A donor in a parabolic well

The confinement has ω_z = 0.25. In effective atomic units and without spin, H = ½p² + 0.03125z² − 1/r. Enclose E, the lowest level with L_z = m = 0 and odd parity under z → −z, in the 3D continuum.

Bounds, including intermediate ones, are rounded outwards (lower ones down, upper ones up). Gaps and percentages come from the printed numbers.

Expanded, H = H₀ − 1/r with H₀ = ½p² + 0.03125z². Its spectrum in the sector starts at E₀ = 1.5·0.25 = 0.375.

Dropping the harmonic terms leaves the Coulomb level n = 2, so E ≥ −1/8. Giving 0.315p² to the attraction puts its level n = 2 at −0.125/0.63. Then H₀ − 0.315p² starts at 0.375·√0.37 ≥ 0.2281. Together, E ≥ 0.0296. From above, the trial function r e^(−λr) with nℓ = 2p has ⟨H⟩ = 0.5λ² − 0.5λ + (9/64)/λ², and λ = 0.89 gives E ≤ 0.1286.

To prove E ≥ ε, show that H − ε has no negative eigenvalue. For a share t of the kinetic energy, write H − ε = [t(p² + λ²)/2 − 1/r] + W. The bracket is diagonal in the Sturmians, which are Coulomb functions with the common exponent λ and ⟨1/r⟩ = 1. Its entries are tλn − 1, with n = radial nodes + ℓ + 1, so only the first few are negative. If W ≥ 0, then W ≥ WP(PWP)⁻¹PW for any projector P (Aronszajn), and with P on a few Sturmians that leaves a finite matrix. For one function φ, with w = ⟨s, Wφ⟩ on each Sturmian s, the determinant changes sign, so that one negative eigenvalue is lifted, if ⟨φ, Wφ⟩ + Σw²/(tλn − 1) < 0. Sturmians left out of a table have w = 0.

Take t = 0.426, λ = 1 and ε = 0.07. Then H₀ − 0.213p² starts at 0.375·√0.574 ≥ 0.28411. That is at least ε + tλ²/2 = 0.283, so W ≥ 0. For the single Sturmian φ with nℓ = 2p,
  Wφ = [1.148/r − 0.57 + 0.03125z²]φ.
The table has each operator's element between s and φ at λ = 1. By scaling, w is their sum with the weights −0.57 and 0.03125, plus 1.148 for s = φ.
s (nℓ) | overlap | z² | w | tλn − 1 | w²/(tλn − 1)
2p | 2 | 9 | 0.2893 | −0.148 | −0.5655
3p | −1 | −27/2 | 0.1481 | 0.278 | 0.07890
4p | 0 | 27√10/10 | 0.2668 | 0.704 | 0.1011
4f | 0 | 12√10/5 | 0.2372 | 0.704 | 0.07992
5p | 0 | −9√5/10 | −0.06289 | 1.13 | 0.003500
5f | 0 | −6√5/5 | −0.08385 | 1.13 | 0.006222
The last column and ⟨φ, Wφ⟩ = 0.2893 add up to −0.0066 < 0. That lifts the bracket's only negative entry, so E ≥ 0.07.

A mixture φ = Σ c·s does better, at t = 0.35, λ = 1.1 and ε = 0.084. Then H₀ − 0.175p² starts at 0.375·√0.65 ≥ 0.30233. That covers ε + tλ²/2 = 0.29575. With ⟨X⟩ for ⟨s, Xφ⟩ at λ = 1.1,
  w = ⟨s, Wφ⟩ = 0.715·n·c − 0.689⟨1⟩ + 0.03125⟨z²⟩.
s (nℓ) | c | ⟨1⟩ | ⟨z²⟩ | w | tλn − 1 | w²/(tλn − 1)
2p | 20 | 40.909 | 168.13 | 5.668 | −0.23 | −139.7
3p | −5 | −30.38 | −277.5 | 1.535 | 0.155 | 15.20
4p | −1 | 3.55063 | 184.986 | 0.4744 | 0.54 | 0.42
4f | −2 | −7.273 | 98.17 | 2.359 | 0.54 | 10.31
5p | 0 | 1.928 | −23.74 | −2.070 | 0.925 | 4.632
5f | 0 | 2.571 | −2.502 | −1.850 | 0.925 | 3.700
6p | 0 | 0 | −27.587 | −0.8621 | 1.31 | 0.57
6f | 0 | 0 | −40.23 | −1.257 | 1.31 | 1.206
6h | 0 | 0 | −50.80 | −1.588 | 1.31 | 1.925
7p | 0 | 0 | 9.525 | 0.2977 | 1.695 | 0.052
7f | 0 | 0 | 13.717 | 0.4287 | 1.695 | 0.11
7h | 0 | 0 | 14.664 | 0.4583 | 1.695 | 0.12
Here Σ cw = 100.5 and the last column sums to −101.5. Their total is negative, so E ≥ 0.084.

Now P takes all Sturmians with n ≤ N. The upper bound is Rayleigh–Ritz's in the same shells, with its own λ, and both are checked in interval arithmetic.
N | functions | λ | t | lower | upper | gap/binding | seconds, given λ
2 | 1 | 1 | 0.426 | 0.070 | 0.129 | 0.21 | 0.009
3 | 2 | 1.3 | 0.285 | 0.075 | 0.114 | 0.14 | 0.009
4 | 4 | 1.1 | 0.355 | 0.0854 | 0.0947 | 0.033 | 0.009
6 | 9 | 1.1 | 0.35 | 0.08953 | 0.09087 | 0.0047 | 0.008
8 | 16 | 1.5 | 0.215 | 0.09014 | 0.090442 | 0.0011 | 0.01
11 | 30 | 1.2 | 0.307 | 0.0903453 | 0.0903612 | 5.6e-5 | 0.01
15 | 56 | 1.5 | 0.215 | 0.09035372 | 0.09035436 | 2.2e-6 | 0.02
21 | 110 | 1.5 | 0.21 | 0.0903541512 | 0.0903541560 | 1.7e-8 | 0.02
The binding energy obeys 0.2846458440 ≤ E₀ − E ≤ 0.2846458488, and relative gaps use its lower end. The earlier lower bounds fall short of the best upper one by 76% (free atom), 21% (shared kinetic energy), 7.2% (one-function projection) and 2.2% (mixture). For a host like GaAs (mass 0.067, permittivity 12.5) the energy unit is 11.7 meV, so this level lies about 3.33 meV below E₀.

Perturbation theory from −1/8 adds 0.5625 at first order, and −3.7125 (ℓ = 1) and −0.975 (ℓ = 3) at second order. Its total, −4.25, is below the best lower bound by 1520% of the binding energy.

Keeping only the lowest angular momenta, at N = 11 and the same λ, with t searched afresh:
max ℓ | its weight in ψ at N = 21 (uncertified) | lower | upper
1 | 0.9447 | 0.0805 | 0.110
3 | 0.0510 | 0.0891 | 0.0927
5 | 0.0038 | 0.09018 | 0.09066
7 | 3.6e-4 | 0.090322 | 0.090399

The best Ritz function's moments (uncertified), with the first trial's in brackets, are ⟨1/r⟩ ≈ 0.396 (0.445), ⟨x² + y²⟩ ≈ 6.03 (3.79) and ⟨z²⟩ ≈ 4.62 (5.68).

Other levels, bounded the same way:
sector | level | lower | upper | level − E ≥ | ≤
m = 0, even in z | 1 | −0.47290 | −0.47288 | −0.56326 | −0.56323
m = 1, even in z | 1 | −0.04604 | −0.04603 | −0.13640 | −0.13638
m = 1, odd in z | 1 | 0.24213 | 0.24214 | 0.15177 | 0.15179

Varying a factor on the confining frequencies:
factor | E₀ | binding at least | at most
0.3 | 0.1125 | 0.20097 | 0.20098
0.7 | 0.2625 | 0.25562 | 0.25563
1 | 0.375 | 0.28464 | 0.28465
1.4 | 0.525 | 0.31545 | 0.31546